A lower bound from overlapping impurity models for a 15-site piece of the square lattice in the attractive Hubbard model

The sites, with one orbital each, lie on a square grid:

 1   2   3   4
 5   6   7   8
 9  10  11  12
    13  14  15

The 22 nearest-neighbour bonds are 1–2–3–4, 5–6–7–8, 9–10–11–12, 13–14–15, 1–5, 2–6, 3–7, 4–8, 5–9, 6–10, 7–11, 8–12, 10–13, 11–14 and 12–15. The Hamiltonian is H = −Σ tᵢⱼhᵢⱼ + U Σ nᵢ↑nᵢ↓, where hᵢⱼ = Σσ (c†ᵢσ cⱼσ + h.c.) hops along a bond. The hopping tᵢⱼ is 0.3 on the diagonals 1–6, 2–5, 2–7, 3–6, 3–8, 4–7, 5–10, 6–9, 6–11, 7–10, 7–12, 8–11, 9–13, 10–14, 11–13, 11–15 and 12–14, and 1 on the other bonds, with U = −3.

We bound E₀, the lowest energy of this finite lattice model with 15 electrons, by writing H as small impurity models plus free electrons.

Bounds are rounded outwards (lower ones down, upper ones up, after a tiny safety margin that can shift even round values). Gaps and their percentages come from the printed numbers.

The one-electron levels are −3.955, −2.536, −2.290, −1.109, −0.700, −0.479, 0.115, 0.611, 0.785, 0.882, 1.232, 1.300, 1.788, 1.936 and 2.420, so 15 free electrons leave an open shell, with one in the orbital at 0.611. The best determinant found gives −33.469 and a matrix-product state of bond dimension 320 gives E₀ ≤ −34.660. The difference, 1.191, serves as the correlation energy.

Let P be the spin-summed density matrix of free electrons at a temperature τ. For τ = 1, the best of seven tried for single sites, the chemical potential is 0.18 and the occupations, each rounded from its full value, are 1.97, 1.88, 1.84, 1.57, 1.41, 1.32, 1.03, 0.79, 0.71, 0.66, 0.52, 0.49, 0.33, 0.29 and 0.19. In P, site i is tied to just one other orbital, its bath fᵢ ∝ Σ Pᵢⱼcⱼ over j ≠ i. Since −3n↑n↓ = −1.5(n − 1)² − 1.5(n − 1), we take from H, for each site, the two-orbital piece −1.5(nᵢ − 1)² − vΣσ(c†ᵢσfᵢσ + h.c.) + a(nᵢ − 1) + b(Σσ f†ᵢσfᵢσ − 1), with fᵢ normalized. What remains has no interaction, and the lowest energies of all the parts add up to a lower bound, although the fᵢ overlap. A piece's lowest energy is taken over all electron numbers. Below, fᵢ is row i of 100P, rounded and without its smallest entries, for the first of the equivalent sites; v, a and b are tuned; and the slack is the piece's mean in the symmetry-averaged trial state less its bound.

sites | fᵢ ∝ | v | a | b | energy ≥ | slack
1, 15 | 37c₂ + 37c₅ + 7c₆ − 6c₇ − 6c₁₀ − 4c₉ − 3c₃ − 2c₄ − 2c₁₁ | 0.59 | −0.37 | −0.28 | −2.1577 | 0.093
2, 12 | 37c₁ + 35c₃ + 31c₆ + 7c₅ + 7c₇ − 6c₈ − 6c₉ − 5c₁₀ − 4c₁₁ − 3c₄ − 2c₁₂ | 0.53 | −0.27 | −0.29 | −2.0601 | 0.194
3, 8 | 37c₄ + 35c₂ + 31c₇ + 7c₆ + 7c₈ − 6c₅ − 6c₁₂ − 5c₁₁ − 4c₁₀ − 3c₁ − 2c₉ | 0.61 | −0.31 | −0.35 | −2.1839 | 0.157
4 | 37c₃ + 37c₈ + 7c₇ − 6c₆ − 6c₁₁ − 3c₂ − 3c₁₂ − 2c₁ − 2c₁₅ | 0.57 | −0.32 | −0.29 | −2.1158 | 0.165
5, 14 | 37c₁ + 37c₉ + 30c₆ + 7c₂ + 7c₁₀ − 6c₃ − 5c₇ − 5c₁₁ − 4c₁₃ − 2c₁₄ | 0.56 | −0.28 | −0.32 | −2.1001 | 0.140
6, 11 | 31c₂ + 31c₇ + 30c₅ + 30c₁₀ + 7c₁ + 7c₃ + 7c₉ + 7c₁₁ − 6c₄ − 5c₈ − 5c₁₄ − 4c₁₂ − 4c₁₃ − 2c₁₅ | 0.63 | −0.24 | −0.35 | −2.2289 | 0.249
7 | 31c₃ + 31c₆ + 31c₈ + 31c₁₁ + 7c₂ + 7c₄ + 7c₁₀ + 7c₁₂ − 6c₁ − 6c₁₅ − 5c₅ − 5c₉ − 5c₁₃ − 5c₁₄ | 0.61 | −0.17 | −0.27 | −2.1932 | 0.183
9, 13 | 37c₅ + 35c₁₀ + 9c₁₃ + 7c₆ − 6c₂ − 5c₇ − 4c₁ − 4c₁₁ − 4c₁₄ − 2c₃ | 0.56 | −0.32 | −0.27 | −2.1012 | 0.137
10 | 35c₉ + 35c₁₃ + 30c₆ + 30c₁₁ + 7c₅ + 7c₇ + 7c₁₄ − 6c₁ − 6c₁₅ − 5c₂ − 5c₁₂ − 4c₃ − 4c₈ | 0.64 | −0.15 | −0.28 | −2.2506 | 0.170

The 15 pieces add up to at least −32.2234. H's one-body matrix less theirs has eigenvalues e = −1.0264, 0.1336, 0.2735, 0.5049, 0.5065, 0.5283, 0.5333, 0.5335, 0.5697, 0.5716, 0.7486, 0.8350, 1.1219, 1.2979 and 1.6480, and the remainder is Σ e(n − 1) over those orbitals. With 15 electrons Σ e(n − 1) is at least −5.339, so E₀ ≥ −5.339 − 32.2234 = −37.5624. The 15 pieces' slacks add up to 2.458, which is 85% of the 2.9024 between this and the upper bound.

With P unrounded, τ sets how far the baths reach. A piece can also be a bond with its baths (orthogonalized to it and each other), any one-body terms and tuned shares of U. Each bound is found and verified in about 0.2 s for sites and 1.1 s for bonds, and gaps are shares of the correlation energy.

τ | neighbours' share of Σ Pᵢⱼ², i ≠ j | E₀ ≥ from 15 sites | gap | E₀ ≥ from 22 bonds | gap
0.1 | 73% | −38.403 | 314% | −37.204 | 214%
0.2 | 78% | −38.028 | 283% | −36.986 | 195%
0.3 | 82% | −37.822 | 265% | −36.802 | 180%
0.5 | 88% | −37.636 | 250% | −36.608 | 164%
0.7 | 91% | −37.527 | 241% | −36.513 | 156%
1 | 93% | −37.513 | 240% | −36.479 | 153%
2 | 94% | −37.729 | 258% | −36.682 | 170%

Without baths, the bounds and gaps are −43.799 (767%) for sites, −42.097 (624%) for bonds and −40.152 (461%) for triples. At best, −36.479 ≤ E₀ ≤ −34.660. At other U, the best of those temperatures give:

U | best determinant | E₀ ≤ | τ | E₀ ≥ from sites | gap | τ | E₀ ≥ from bonds | gap
−4 | −38.566 | −40.014 | 1 | −43.571 | 246% | 1 | −42.270 | 156%
−8 | −62.459 | −64.314 | 2 | −69.555 | 283% | 2 | −67.792 | 187%